The magnetization curve of the spin-1 Heisenberg ladder with staggered dimerization

Each cell n ∈ ℤ has spins aₙ and bₙ of length 1 (ħ = 1), and

H = H₀ − h Sᶻ_total, with H₀ = Σₙ [bₙ·aₙ₊₁ + 2 aₙ·bₙ₊₁ − 0.5 aₙ·bₙ].

Bound M, the ground state's Sᶻ per cell, for h ≥ 0.

Bounds on energies, M and h are rounded outwards (lower ones down, upper ones up). Widths come from the printed bounds.

Let e(h) be the ground-state energy per cell. At h = 4, the translates of

K = b₂·a₃ + 2 a₁·b₂ − 0.25 a₁·b₁ − 0.25 a₂·b₂ − 2.75 aᶻ₁ − 1.25 aᶻ₃ − 4 bᶻ₂

add up to H. The lowest sectors of K begin at −6.657 for total Sᶻ = 1 (45 states), −6.764 for 2 (30), −6.814 for 3 (15) and −6.759 for 4 (5). So e(4) ≥ −6.814.

Below, L ≤ e comes in the same way from clusters of up to six spins, with the best added operator that cancels between translates. These are separate certificates, which are not printed, and L(4) = −6.659 improves on the bound from K. A matrix-product state with ⟨H₀⟩ ≤ ε and magnetization m (both rounded safely) gives e ≤ U = ε − hm, rounded up. Reversing all spins shows that M ≥ 0 for h > 0. A ground state at h is a trial state at h′, so (h′ − h)M ≤ U(h) − L(h′), and the best h′ on each side gives the last column. A cluster certificate proves M = 2 for h > 6.001.

h | ε | m | U | L | proved M
0 | −4.5997 | 0 | −4.5997 | −4.831 | within ±0.25
0.5 | −4.5783 | 0.0802 | −4.6184 | −4.844 | 0 to 0.36
1 | −4.4973 | 0.1871 | −4.6844 | −4.881 | 0 to 0.47
1.5 | −4.3404 | 0.3122 | −4.8087 | −4.974 | 0 to 0.60
2 | −4.0941 | 0.4525 | −4.9991 | −5.147 | 0.11 to 0.75
2.5 | −3.7499 | 0.6053 | −5.2631 | −5.404 | 0.28 to 0.90
3 | −3.3048 | 0.7671 | −5.6061 | −5.74 | 0.45 to 1.06
3.5 | −2.768 | 0.9322 | −6.0307 | −6.158 | 0.62 to 1.21
4 | −2.1433 | 1.0988 | −6.5385 | −6.659 | 0.79 to 1.37
4.5 | −1.3994 | 1.2737 | −7.131 | −7.239 | 0.97 to 1.54
5 | −0.5126 | 1.4603 | −7.8141 | −7.907 | 1.15 to 1.69
5.5 | 0.6061 | 1.673 | −8.5954 | −8.667 | 1.37 to 1.81
6 | 2.50001 | 2 | −9.49999 | −9.50001 | 1.66 to 2
6.5 | 2.5 | 2 | −10.5 | −10.5 | 2

The trial magnetization rises at every step of this grid until it saturates.

At h = 3, the rows 2 and 4 give (−5.147 + 5.6061)/1 ≤ M ≤ (−5.6061 + 6.659)/1. That interval depends on the cluster (a run of sites in the order a₁, b₁, a₂, …) as follows. The row a₁…a₃ beats the −6.814 of K on the same cluster, because K has only simple weights and no other added operator.

best of up to three clusters of each length, by the sum of both L | L(2) | L(4) | M(3) | width, as a part of saturation | time
a₁…b₂ | −6.1 | −7.228 | 0 to 1.63 | 82% | 0.2 s
a₁…a₃ | −5.358 | −6.755 | 0.24 to 1.15 | 46% | 0.5 s
first table (up to 6 spins) | −5.147 | −6.659 | 0.45 to 1.06 | 31% | 2 s

The rounded table can't prove an exactly flat plateau, but it limits how wide one can be. A state of magnetization M has ⟨H₀⟩ ≥ L + hM for every row of the first table. To be a ground state it must lie at or below every trial energy, which is possible only between the fields listed here for chosen values of M.

M | ⟨H₀⟩ ≥ | lowest h | highest h
0 | −4.831 | 0 | (−4.3404 + 4.831)/0.3122 ≤ 1.58
1 | −2.658 | (−2.658 + 3.3048)/(1 − 0.7671) ≥ 2.77 | (−1.3994 + 2.658)/(1.2737 − 1) ≤ 4.60